Two coupled potential curves

(a) A particle on the line with two internal states has H = −d²/dx² + [[V₁, C], [C, V₂]] (ħ²/2m = 1), with V₁ = 4x² + x, V₂ = 4x² − x + 2 and C = x/2. Enclose its lowest energy E₀.
(b) As in (a), with V₁ = 4x² + 2x.
(c) As in (a), with V₁ = 4x² + 4x.

Bounds are rounded outwards (lower ones down, upper ones up). Gaps and percentages come from the rounded numbers as printed.

(a) Each channel obeys −d²/dx² ≥ W′ − W² with a W of its own. So with Uᵢ = Vᵢ + Wᵢ′ − Wᵢ², H ≥ E if U₁ > E and (U₁ − E)(U₂ − E) ≥ C² everywhere.

Take W₁ = W₂ = 11x/6 + 5/24, and E = 7/4. Then
  U₁ − E = 23x²/36 + 17x/72 + 23/576 = (23/36)(x + 17/92)² + 5/276
  U₂ − E = 23x²/36 − 127x/72 + 1175/576
  (U₁ − E)(U₂ − E) − C² = 529x⁴/1296 − 1265x³/1296 + 763x²/1152 + 8527x/20736 + 27025/331776 = (x + 1/4)²[(529/1296)(x − 133/92)² + 19241/73440] + (1369/12240)(x − 12/37)²
so E₀ ≥ 7/4 = 1.75.

Upper bound. Put exp(−a(x − bᵢ)²/2) in channel i, with overlap exp(−a(b₁ − b₂)²/4). For a = 2, b₁ = −1/6 and b₂ = 5/6, the channels' energies are 1 + 1 − 1/18 = 35/18 and 1 + 1 + 71/18 = 107/18, and their coupling is e^(−1/2)/6. So E₀ ≤ 71/18 − √(2² + 1/(36e)) < 1.942.

So 1.750 ≤ E₀ ≤ 1.942, a gap of 9.6% of the height above the lower adiabatic curve's minimum (1.99). Numerically (uncertified) E₀ ≈ 1.9269. On the same scale the lower bound misses it by 8.9%, and the upper by 0.76%.

(b) Take W₁ = W₂ = 9x/5 + 2/5, and E = 7/5. Then
  U₁ − E = 19x²/25 + 14x/25 + 6/25 = (19/25)(x + 7/19)² + 13/95
  U₂ − E = 19x²/25 − 61x/25 + 56/25
  (U₁ − E)(U₂ − E) − C² = 361x⁴/625 − 893x³/625 + 671x²/2500 + 418x/625 + 336/625 = (361/625)(x² − 47x/38 − 2/3)² + (581/3750)(x − 76/83)² + 70492/466875
so E₀ ≥ 7/5 = 1.4.

For a = 2, b₁ = −1/4 and b₂ = 0, the channels' energies are 1 + 1 − 1/4 = 7/4 and 1 + 1 + 2 = 4, and their coupling is −e^(−1/32)/16. So E₀ ≤ 23/8 − √((9/8)² + e^(−1/16)/256) < 1.749.

So 1.400 ≤ E₀ ≤ 1.749, a gap of 18% of the height above the lower adiabatic curve's minimum (1.99). Numerically (uncertified) E₀ ≈ 1.7383. On the same scale the lower bound misses it by 17%, and the upper by 0.54%.

(c) Take W₁ = W₂ = 5x/3 + 2/3, and E = 1/2. Then
  U₁ − E = 11x²/9 + 16x/9 + 13/18 = (11/9)(x + 8/11)² + 5/66
  U₂ − E = 11x²/9 − 29x/9 + 49/18
  (U₁ − E)(U₂ − E) − C² = 121x⁴/81 − 143x³/81 − 191x²/108 + 407x/162 + 637/324 = (121/81)(x² − 13x/22 − 7/8)² + (35/108)(x + 209/140)² + 1009/10080
so E₀ ≥ 1/2 = 0.5.

For a = 2, b₁ = −1/2 and b₂ = −1/2, the channels' energies are 1 + 1 − 1 = 1 and 1 + 1 + 7/2 = 11/2, and their coupling is −1/4. So E₀ ≤ 13/4 − √((9/4)² + 1/16) = 13/4 − √82/4 < 0.9862.

So 0.5000 ≤ E₀ ≤ 0.9862, a gap of 24% of the height above the lower adiabatic curve's minimum (2.00). Numerically (uncertified) E₀ ≈ 0.98404. On the same scale the lower bound misses it by 24%, and the upper by 0.11%.